A particle on a graph of five sites and five bonds with four leads

A particle hops with amplitude −1 along the bonds 1–2, 1–3, 2–3, 3–4, 4–5, and along semi-infinite chains: two at site 1, one at site 2 and one at site 5. The graph's sites have energies ε, and the chains' sites 0. Is the bottom of the spectrum, E₀, a bound state below the band edge −2?
  (a) ε = (1, 0, 2, 0, 2)
  (b) ε = (0, 1, 1, 0, 0)
  (c) ε = (1, 2, 0, 0, 0)
  (d) ε = (1, 0, 0, 2, 3)

Bounds are rounded outwards (lower ones down, upper ones up). Percentages come from the rounded numbers as printed.

(a) No hopping is positive, so for any positive ψ, H minus the ratios Hψ/ψ is a sum of squares. The least ratio is therefore a lower bound, even if ψ is not normalizable. Let ψ change by a factor x with each step out along a chain, where the ratio is then −x − 1/x. With x = 7/10 and ψ = (25, 28, 15, 9, 3), Hψ on the graph is
  25 − 28 − 15 − 35 = −53, −25 − 15 − 98/5 = −298/5, 30 − 25 − 28 − 9 = −32, −15 − 3 = −18, 6 − 9 − 21/10 = −51/10
The least ratio is −32/15 there and −149/70 outside, so E₀ ≥ −32/15 ≥ −2.1334.

For an upper bound, take x = 5/7 and ψ = (8, 9, 5, 3, 1). A chain at site i has the amplitudes ψᵢx, ψᵢx², …, which add ψᵢ²x²/(1 − x²) to the squared norm and −2ψᵢ²x/(1 − x²) to the energy. Over the chains Σψᵢ² = 210, so ⟨H⟩ = [−2(72 + 40 + 45 + 15 + 3) + 64 + 50 + 2 − 210·(35/12)]/[180 + 210·(25/24)] = −3386/1595 ≤ −2.1228. As that is below −2, the particle binds.

Hence −2.1334 ≤ E₀ ≤ −2.1228, a gap of 8.6% of the trial state's binding energy (2.1228 − 2 = 0.1228). Numerically (uncertified) E₀ ≈ −2.1241, so the lower bound has 88% of the slack.

(b) With x = 4/7 and ψ = (29, 17, 17, 10, 6), Hψ is
  −17 − 17 − 232/7 = −470/7, 17 − 29 − 17 − 68/7 = −271/7, 17 − 29 − 17 − 10 = −39, −17 − 6 = −23, −10 − 24/7 = −94/7
The least ratio is −470/203 there and −65/28 outside, so E₀ ≥ −65/28 ≥ −2.3215.

For an upper bound, take x = 4/7 and ψ = (7, 4, 4, 2, 1). Over the chains Σψᵢ² = 115, so ⟨H⟩ = [−2(28 + 28 + 16 + 8 + 2) + 16 + 16 − 115·(56/33)]/[86 + 115·(16/33)] = −5398/2339 ≤ −2.3078. As that is below −2, the particle binds.

Hence −2.3215 ≤ E₀ ≤ −2.3078, a gap of 4.5% of the trial state's binding energy (2.3078 − 2 = 0.3078). Numerically E₀ ≈ −2.3094, so the lower bound has 88% of the slack.

(c) With x = 7/10 and ψ = (26, 16, 29, 20, 14), Hψ is
  26 − 16 − 29 − 182/5 = −277/5, 32 − 26 − 29 − 56/5 = −171/5, −26 − 16 − 20 = −62, −29 − 14 = −43, −20 − 49/5 = −149/5
The least ratio is −43/20 there and −149/70 outside, so E₀ ≥ −2.15.

For an upper bound, take x = 2/3 and ψ = (8, 5, 9, 6, 4). Over the chains Σψᵢ² = 169, so ⟨H⟩ = [−2(40 + 72 + 45 + 54 + 24) + 64 + 50 − 169·(12/5)]/[222 + 169·(4/5)] = −1904/893 ≤ −2.1321. As that is below −2, the particle binds.

Hence −2.15 ≤ E₀ ≤ −2.1321, a gap of 14% of the trial state's binding energy (2.1321 − 2 = 0.1321). Numerically E₀ ≈ −2.1336, so the lower bound has 92% of the slack.

(d) With x = 4/7 and ψ = (26, 30, 27, 7, 2), Hψ is
  26 − 30 − 27 − 208/7 = −425/7, −26 − 27 − 120/7 = −491/7, −26 − 30 − 7 = −63, 14 − 27 − 2 = −15, 6 − 7 − 8/7 = −15/7
The least ratio is −491/210 there and −65/28 outside, so E₀ ≥ −491/210 ≥ −2.3381.

For an upper bound, take x = 4/7 and ψ = (8, 9, 8, 2, 0). Over the chains Σψᵢ² = 209, so ⟨H⟩ = [−2(72 + 64 + 72 + 16) + 64 + 8 − 209·(56/33)]/[213 + 209·(16/33)] = −2192/943 ≤ −2.3244. As that is below −2, the particle binds.

Hence −2.3381 ≤ E₀ ≤ −2.3244, a gap of 4.2% of the trial state's binding energy (2.3244 − 2 = 0.3244). Numerically E₀ ≈ −2.3276, so the lower bound has 77% of the slack.